Spin-3/2 Ising model on the Cairo pentagonal lattice, with J₁, J₂ and D

The infinite Cairo pentagonal lattice has sites (0,0), (4,4) of type A and (1,−3), (−3,−1), (3,1), (−1,3) of type B, repeated with periods (8,0) and (0,8), with metric R² = x² + y². Each site has a doubled spin S = ±1 or ±3, and H = Σ J SᵢSⱼ + Σ D Sᵢ², counting each pair once, with couplings labelled by symmetry class.

class | R² | example | pairs per site
1 | 8 | (5,−1) to (3,1), B–B | 1/3
2 | 10 | (0,0) to (3,1), A–B | 4/3

Bound the ground-state energy per site, E₀, for (J₁, J₂, D) = (2, −2, 1) and (8, 7, 6).

With spatial averages Q = ⟨S²⟩ and C = ⟨SᵢSⱼ⟩, the energy per site is E = (1/3)J₁C₁ + (4/3)J₂C₂ + (1/3)DQ_A + (2/3)DQ_B. An inequality that holds in every state of a small cluster can be averaged over all the cluster's symmetry images. That makes it a linear constraint on these moments in any configuration, periodic or not. Below, a, b, c, … are the values on a cluster's sites, in order, and brackets give the classes of their pairs. Each step adds a constraint that the last optimum violates, and minimizes E again. The steps were picked from a wider search, with the final certificate known.

For (2, −2, 1), E = (1/3)Q_A + (2/3)Q_B + (2/3)C₁ − (8/3)C₂. Term by term, E ≥ −29 at the moments (Q_A, Q_B, C₁, C₂) = (1, 1, −9, 9).
On the pair a (0,0), b (3,1) [types AB; in class 2], L₁ = ⟨(a−b)²⟩ = Q_A + Q_B − 2C₂ ≥ 0. It was −16 at the last optimum; now linear programming gives E ≥ −21 at (9, 9, −9, 9).
On the 4-site cluster a (0,0), b (3,1), c (−1,3), d (1,5) [types ABBB; cd in class 1; ab, ac in 2; bc, bd in a further class 3, with R² = 20], −2ab − 2ac + bc − bd + cd ≥ −27 in all 4⁴ states, so L₂ = 27 + C₁ − 4C₂ ≥ 0. It was −18; now E ≥ −44/3 at (8, 1, −9, 9/2).
On (5,−1), (3,1) [types BB; in class 1], ⟨(a+b)²⟩ = 2Q_B + 2C₁, so L₃ = Q_B + C₁ ≥ 0. It was −8; now E ≥ −13 at (9, 3, −3, 6).
On the sites of L₂, 9a² + 3b² + 9c² + 6d² − 12ab − 12ac + 4bc − 4bd + 12cd ≥ −9 in all 4⁴ states, so L₄ = 3 + 3Q_A + 6Q_B + 4C₁ − 8C₂ ≥ 0. It was −12; now E ≥ −61/5 at (9, 21/5, −3/5, 33/5).
On a (4,−4), b (1,−3), c (5,−1), d (0,0), e (8,0), f (3,1), g (7,3), k (4,4) [types ABBAABBA], add these lines, whose means follow the arrows:
  3(c² + f²) → 6Q_B
  6cf → 6C₁
  −(ab + bd + eg + gk) − 5(ac + ce + df + fk) → −24C₂
  2(ae + dk) − 2(ad + ek) → 0, in a further class 5, with R² = 32
Over 4⁸ states the least sum is −108, so L₅ = 18 + Q_B + C₁ − 4C₂ ≥ 0. It was −24/5; now E ≥ −79/7 at (15/7, 9, −33/7, 39/7).
On the sites of L₂, 9a² − 6ab − 6ac + bc − bd + cd ≥ −18 in all 4⁴ states, so L₆ = 18 + 9Q_A + C₁ − 12C₂ ≥ 0. It was −240/7; now E ≥ −31/3 at (5, 9, −9, 9/2).
The certificate is E + 31/3 = (1/36)L₂ + (1/36)L₄ + (1/2)L₅ + (1/36)L₆, in which no term is negative. From above, a search of periodic cells suggests S = −1 at (0,0); S = +1 at (0,8); S = −3 at (−3,−1), (3,1), (7,3), (4,4), (1,5); otherwise S = +3, with periods (8,8), (8,−8) (12-site cell). Per cell SᵢSⱼ sums to −36 over 4 and 72 over 16 pairs, which matches the optimum, so E₀ = −31/3.
Relative to the ordering energy (a uniformly random configuration’s energy minus this one’s), 5 + 31/3 = 46/3, the gap went 122%, 70%, 28%, 17%, 12%, 6.2%, 0, and dropping one constraint reopens it to 1.1% (L₄), 12% (L₅) or 6.2% (L₆). Dropping just L₂ costs nothing. In this structure (0,8) and (0,0) and their periodic copies can each change at no cost, and no two share a term, so the residual entropy is at least (1/6) ln 2 per site.

For (8, 7, 6), E = 2Q_A + 4Q_B + (8/3)C₁ + (28/3)C₂. With L₁ to L₆, E ≥ −242/3 at (1, 1, −1, −9).
On the sites of L₁, L₇ = ⟨(a+b)²⟩ = Q_A + Q_B + 2C₂ ≥ 0. It was −16; now E ≥ −54 at (9, 9, −9, −9).
On the sites of L₂, 9a² + 3b² + 9c² + 6d² + 12ab + 12ac + 4bc − 4bd + 12cd ≥ −9 in all 4⁴ states, so L₈ = 3 + 3Q_A + 6Q_B + 4C₁ + 8C₂ ≥ 0. It was −24; now E ≥ −38 at (9, 9, −3, −9).
On the sites of L₂, 2ab + 2ac + bc − bd + cd ≥ −27 in all 4⁴ states, so L₉ = 27 + C₁ + 4C₂ ≥ 0. It was −12; now E ≥ −142/5 at (9, 21/5, −3/5, −33/5).
On a (5,−1), b (0,0), c (3,1), d (−1,3), e (1,5) [types BABBB; ac, de in 1; bc, bd in 2; cd, ce in 3; ab, be in a further class 4, with R² = 26; ad, ae in a further class 7, with R² = 52], ⟨(a+2b+2c+d−e)²⟩ = 4Q_A + 7Q_B + 2C₁ + 12C₂ ≥ 1, as the sum is odd, so L₁₀ = −1 + 4Q_A + 7Q_B + 2C₁ + 12C₂ ≥ 0. It was −16; now E ≥ −118/5 at (9, 29/5, −27/5, −27/5).
On the sites of L₂, 3c² + 3d² + 4ab + 4ac + 2bc − 2bd + 6cd ≥ −36 in all 4⁴ states, so L₁₁ = 18 + 3Q_B + 3C₁ + 4C₂ ≥ 0. It was −12/5; now E ≥ −70/3 at (65/9, 61/9, −17/3, −16/3).
On the sites of L₅, add:
  3(a² + d² + e² + k²) → 12Q_A
  9(c² + f²) + 2(b² + g²) → 22Q_B
  12cf → 12C₁
  8(ac + ce + df + fk) + 4(ab + bd + eg + gk) → 48C₂
  2(ae + dk) − 2(ad + ek) → 0, in class 5
Over 4⁸ states the least sum is −66, so L₁₂ = 33 + 6Q_A + 11Q_B + 6C₁ + 24C₂ ≥ 0. It was −100/9; now E ≥ −20 at (5, 9, −9, −9/2).
The certificate is E + 20 = (1/3)L₃ + (1/3)L₉ + (1/3)L₁₂. Take S = −1 at (4,4); S = +1 at (−4,4); S = −3 at (5,−1), (0,0), (−5,1), (7,3), (1,5); otherwise S = +3, with periods (8,8), (8,−8) (12-site cell). Per cell SᵢSⱼ sums to −36 over 4 and −72 over 16 pairs, which matches the optimum, so E₀ = −20.
Relative to the ordering energy, 30 + 20 = 50, the gap went 121%, 68%, 36%, 17%, 7.2%, 6.7%, 0, and dropping one constraint reopens it to 1.3% (L₉) or 6.7% (L₁₂). Dropping just L₃ costs nothing. For general couplings the multipliers are D/18 on L₃, (J₂ − D)/3 on L₉, D/18 on L₁₂ and (6J₁ − 6J₂ − D)/18 on (9 + C₁). Varying D alone, the proof holds for 0 ≤ D ≤ 6. Below 0 the structure is beaten by S = +3 at (5,−1), (0,0), (−5,1), (7,3), (1,5); otherwise S = −3, with periods (8,8), (8,−8) (12-site cell), with moments (9, 9, −9, −9/2).

The searches whose results were kept took 0.4 s.